A wire network of nine cells at flux 1/3 per square

· 1 2 · 3 ·
· · 2 2 4 5
· · 6 7 · 5
· · 6 · · ·
8 9 6 · · ·

Equal digits mark the unit squares of one cell, and thin wires follow the cells' outlines. With f = 1/3 flux quanta per square, bound the lowest eigenvalue λ of (−i d/ds − a)², where a is the vector potential along a wire and junctions are Kirchhoff. In a superconductor, λ sets the Little–Parks shift of Tc.

Bounds are rounded outwards (lower ones down, upper ones up). Percentages come from the printed bounds.

From the picture's lower left corner, the junctions are at A(2, 5), B(2, 4), C(4, 4), D(5, 4), E(2, 3), F(3, 3), G(4, 3), H(5, 3), I(3, 2), J(1, 1), K(2, 1), L(1, 0), M(2, 0). A ring of length P whose flux is δ from an integer costs at least (2πδ/P)². Share out each wire's kinetic energy among rings:

cells enclosed | wires | P | flux | level | share | share×level ≥
1 | AB AB′ | 4 | 1/3 | π²/36 | 1/4 | 0.0685
3 | CD CD′ | 4 | 1/3 | π²/36 | 1/4 | 0.0685
4 | CD CG DH GH | 4 | 1/3 | π²/36 | 1/4 | 0.0685
5 | DH DH′ | 6 | 2/3 | π²/81 | 1/2 | 0.0609
7 | FG FI GI | 4 | 1/3 | π²/36 | 1/4 | 0.0685
8 | JL JL′ | 4 | 1/3 | π²/36 | 1/4 | 0.0685
1, 2 | AB′ AC BE CG EF FG | 10 | 4/3 | π²/225 | 1/4 | 0.0109
2, 4 | AB AC BE CD DH EF FG GH | 10 | 4/3 | π²/225 | 1/4 | 0.0109
6, 9 | EF EK FI IM JK JL LM | 10 | 4/3 | π²/225 | 1/2 | 0.0219
8, 9 | JK JL′ KM LM | 6 | 2/3 | π²/81 | 1/4 | 0.0304
2, 6, 7 | AB AC BE CG EK GI IM KM | 14 | 7/3 | π²/441 | 1/2 | 0.0111

No wire's shares may exceed 1 in all, and each wire collects share×level from every ring through it. The phase θ is for later.

wire | cells beside it | ℓ | θ = 2πf∫x dy | share used | cost per probability
AB | 1, 2 | 1 | −4π/3 | 1 | 0.0685 + 0.0109 + 0.0111 = 0.0905
AB′ | 1 | 3 | −2π/3 | 1/2 | 0.0685 + 0.0109 = 0.0794
AC | 2 | 3 | −2π | 1 | 0.0109 + 0.0109 + 0.0111 = 0.0329
BE | 2 | 1 | −4π/3 | 1 | 0.0109 + 0.0109 + 0.0111 = 0.0329
CD | 3, 4 | 1 | 0 | 3/4 | 0.0685 + 0.0685 + 0.0109 = 0.1479
CD′ | 3 | 3 | −2π/3 | 1/4 | 0.0685
CG | 2, 4 | 1 | −8π/3 | 1 | 0.0685 + 0.0109 + 0.0111 = 0.0905
DH | 4, 5 | 1 | −10π/3 | 1 | 0.0685 + 0.0609 + 0.0109 = 0.1403
DH′ | 5 | 5 | −14π/3 | 1/2 | 0.0609
EF | 2, 6 | 1 | 0 | 1 | 0.0109 + 0.0109 + 0.0219 = 0.0437
EK | 6 | 2 | −8π/3 | 1 | 0.0219 + 0.0111 = 0.0330
FG | 2, 7 | 1 | 0 | 3/4 | 0.0685 + 0.0109 + 0.0109 = 0.0903
FI | 6, 7 | 1 | −2π | 3/4 | 0.0685 + 0.0219 = 0.0904
GH | 4 | 1 | 0 | 1/2 | 0.0685 + 0.0109 = 0.0794
GI | 7 | 2 | −8π/3 | 3/4 | 0.0685 + 0.0111 = 0.0796
IM | 6 | 3 | −4π | 1 | 0.0219 + 0.0111 = 0.0330
JK | 9 | 1 | 0 | 3/4 | 0.0219 + 0.0304 = 0.0523
JL | 8, 9 | 1 | −2π/3 | 3/4 | 0.0685 + 0.0219 = 0.0904
JL′ | 8 | 3 | 0 | 1/2 | 0.0685 + 0.0304 = 0.0989
KM | 6, 9 | 1 | −4π/3 | 3/4 | 0.0304 + 0.0111 = 0.0415
LM | 9 | 1 | 0 | 3/4 | 0.0219 + 0.0304 = 0.0523

The cheapest wire bounds the whole, so λ ≥ 0.0329, set by AC and BE. From above, London's trial state has constant modulus. If its phase winds (0, 1, 0, 0, 1, 1, 0, 0, 0) times around the cells, its loop currents 2πj obey Kirchhoff's equations, with lengths as resistances and winding − flux as the source:

4j₁ − j₂ = −1/3
−j₁ + 8j₂ − j₄ − j₆ − j₇ = 1 − 1
4j₃ − j₄ = −1/3
−j₂ − j₃ + 4j₄ − j₅ = −1/3
−j₄ + 6j₅ = 1 − 2/3
−j₂ + 8j₆ − j₇ − j₉ = 1 − 1
−j₂ − j₆ + 4j₇ = −1/3
4j₈ − j₉ = −1/3
−j₆ − j₈ + 4j₉ = −1/3

Thus j ≈ (−0.0940, −0.0428, −0.1115, −0.1127, 0.0368, −0.0331, −0.1023, −0.1133, −0.1199), and Σj×(right side) ≈ 0.2302. Times 4π², over the total length 37, this gives λ ≤ 0.2457. The windings (0, 1, 0, 0, 1, 1, 0, 0, 1) give the next-lowest value, 0.2847.

Solving on each wire gives an exact count. The levels below k² number Σ⌊kℓ/π⌋ plus the negative pivots of the Hermitian matrix with diagonal Σ cot kℓ and off-diagonals −Σexp(iθ)/sin kℓ.

Here every kℓ is below π, so only the pivots count.

k | pivots, A to M | count
0.4306 | 2.75, 3.07, 4.33, 2.98, 3.22, 4.75, 4.02, 1.11, 1.38, 4.64, 2.58, 3.26, 0.0030 | 0
0.4307 | 2.75, 3.06, 4.33, 2.98, 3.22, 4.75, 4.02, 1.10, 1.38, 4.64, 2.58, 3.26, −0.0054 | 1

The count gives 0.185416 ≤ λ ≤ 0.185503. The rings reach 18% of that upper bound, and London's exceeds it by 32%.

The three methods at this and other fields:

flux f | rings' bound, best shares | λ | London's bound | windings
1/16 | 0.0175 | 0.0306 to 0.0307 | 0.0311 | (0, 0, 0, 0, 0, 0, 0, 0, 0)
1/8 | 0.0519 | 0.0906 to 0.0907 | 0.104 | (0, 1, 0, 0, 0, 0, 0, 0, 0)
3/16 | 0.0608 | 0.122 to 0.123 | 0.135 | (0, 1, 0, 0, 0, 1, 0, 0, 0)
1/4 | 0.0503 | 0.131 to 0.132 | 0.158 | (0, 1, 0, 0, 1, 1, 0, 0, 0)
1/3 | 0.0331 | 0.185416 to 0.185503 | 0.246 | (0, 1, 0, 0, 1, 1, 0, 0, 0)
3/8 | 0.0635 | 0.201 to 0.202 | 0.327 | (0, 1, 0, 0, 1, 1, 0, 0, 1)
1/2 | 0.0795 | 0.171 to 0.172 | 0.365 | (0, 2, 1, 0, 1, 2, 0, 1, 0)